Chiral Rabi model with a Kerr term: which of two sectors lies lower

A doublet (σz = ±1, σ₊ = σ₋† = |↑⟩⟨↓|) couples to untruncated oscillators a and b. In units of a's quantum,
H = a†a + b†b + 1.5σz + 0.2a†²a² + 0.6(aσ₊ + a†σ₋) + 0.6(b†σ₊ + bσ₋).
E₁ is the lowest energy among the states that H connects to |0,0,↓⟩ (no quanta in a, none in b), and E₂ the same for |0,1,↓⟩. Enclose E₂ − E₁.

Bounds are rounded outwards (lower ones down, upper ones up), and pivots are rounded down. Gaps come from the printed numbers.

First sector. aσ₊ annihilates |0,0,↓⟩, and b†σ₊ and a†σ₋ alternately generate |0,0,↓⟩, |0,1,↑⟩, |1,1,↓⟩, |1,2,↑⟩, |2,2,↓⟩, …. In this chain d(n) = ⟨n|H|n⟩ and β(n) = ⟨n−1|H|n⟩², counting sites from 0.
|j,j,↓⟩: d(2j) = j + j − 1.5 + 0.2j(j−1) = 0.2j² + 1.8j − 1.5, β(2j) = 0.36j.
|j,j+1,↑⟩: d(2j+1) = j + (j+1) + 1.5 + 0.2j(j−1) = 0.2j² + 1.8j + 2.5, β(2j+1) = 0.36(j+1).
Thus d = −1.5, 2.5, 0.5, 4.5, 2.9, 6.9, 5.7, 9.7, … and β = 0, 0.36, 0.36, 0.72, 0.72, 1.08, 1.08, 1.44, ….

Second sector. aσ₊ annihilates |0,1,↓⟩, and b†σ₊ and a†σ₋ alternately generate |0,1,↓⟩, |0,2,↑⟩, |1,2,↓⟩, |1,3,↑⟩, |2,3,↓⟩, ….
|j,j+1,↓⟩: d(2j) = j + (j+1) − 1.5 + 0.2j(j−1) = 0.2j² + 1.8j − 0.5, β(2j) = 0.36j.
|j,j+2,↑⟩: d(2j+1) = j + (j+2) + 1.5 + 0.2j(j−1) = 0.2j² + 1.8j + 3.5, β(2j+1) = 0.36(j+2).
Thus d = −0.5, 3.5, 1.5, 5.5, 3.9, 7.9, 6.7, 10.7, … and β = 0, 0.72, 0.36, 1.08, 0.72, 1.44, 1.08, 1.8, ….

In the first sector, ψ = (20, −3, 1) has Σψ² = 410 and Σdψ² = −600 + 22.5 + 0.5 = −577, and the links subtract 2(60√0.36 + 3√0.36) ≥ 75.6, so ⟨H⟩ ≤ (−577 − 75.6)/410 ≤ −1.591. For any weight q > 0, a link can lower the energy by at most qψ(n)² + (β/q)ψ(n−1)², by a completed square. So H ≥ diag R, with R(n) = d(n) − q(n) − β(n+1)/q(n+1) and q(0) = 0. In the second sector, q(2j) = 1.6j and q(2j+1) = 1.6(j+2) give
R(2j) = 0.2j² + 1.8j − 0.5 − 1.6j − 0.225 = 0.2j² + 0.2j − 0.725,
R(2j+1) = 0.2j² + 1.8j + 3.5 − 1.6(j+2) − 0.225 = 0.2j² + 0.2j + 0.075.
Beyond site 3, R(n) ≥ R(4) = 0.475 ≥ x = −0.681, so there the pivots of H − x, eliminated inwards by p(n) = d(n) − x − β(n+1)/p(n+1), are at least q(n). From q(4) = 3.2, rounding down:
p(3): 6.181 − 0.72/3.2 → 5.956
p(2): 2.181 − 1.08/5.956 → 1.999
p(1): 4.181 − 0.36/1.999 → 4
p(0): 0.181 − 0.72/4 → 0.001
All are positive, so E₂ ≥ −0.681 > −1.591 ≥ E₁.

Conversely, for E₂, ψ = (20, −4, 1) has Σψ² = 417 and Σdψ² = −200 + 56 + 1.5 = −142.5, and the links subtract 2(80√0.72 + 4√0.36) ≥ 140.56, so ⟨H⟩ ≤ (−142.5 − 140.56)/417 ≤ −0.678. For E₁, q(2j) = 1.6j and q(2j+1) = 1.6(j+1) give
R(2j) = 0.2j² + 1.8j − 1.5 − 1.6j − 0.225 = 0.2j² + 0.2j − 1.725,
R(2j+1) = 0.2j² + 1.8j + 2.5 − 1.6(j+1) − 0.225 = 0.2j² + 0.2j + 0.675.
Beyond site 3, R(n) ≥ R(4) = −0.525 ≥ x = −1.594, and from q(4) = 3.2:
p(3): 6.094 − 0.72/3.2 → 5.869
p(2): 2.094 − 0.72/5.869 → 1.971
p(1): 4.094 − 0.36/1.971 → 3.911
p(0): 0.094 − 0.36/3.911 → 0.001
Hence 0.91 ≤ E₂ − E₁ ≤ −0.678 + 1.594 = 0.916.

With more digits, and the two gaps' sum relative to the splitting of about 0.912:
last site kept | E₁ | E₂ | both gaps/splitting | decided | time
1 | [−1.5931, −1.5880] | [−0.6820, −0.6725] | 0.016 | yes | 5 ms
2 | [−1.59232, −1.59184] | [−0.68018, −0.67936] | 0.0014 | yes | 6 ms
3 | [−1.5920884, −1.5920787] | [−0.680006, −0.679979] | 4.0e-5 | yes | 8 ms
So 0.912072 ≤ E₂ − E₁ ≤ 0.912110 from the last row, against 1 without the coupling. The last row's upper states have ⟨a†a⟩ ≈ 0.00216, ⟨b†b⟩ ≈ 0.0252 and ⟨σz⟩ ≈ −0.954, against ⟨a†a⟩ ≈ 0.00395, ⟨b†b⟩ ≈ 1.05 and ⟨σz⟩ ≈ −0.914 (uncertified).

With the couplings scaled by λ:
λ | E₂ − E₁
0.25 | [0.994, 0.995]
0.5 | [0.977, 0.978]
0.75 | [0.950, 0.951]
1 | [0.912, 0.913]
1.25 | [0.864, 0.865]
1.5 | [0.808, 0.809]
2 | [0.676, 0.677]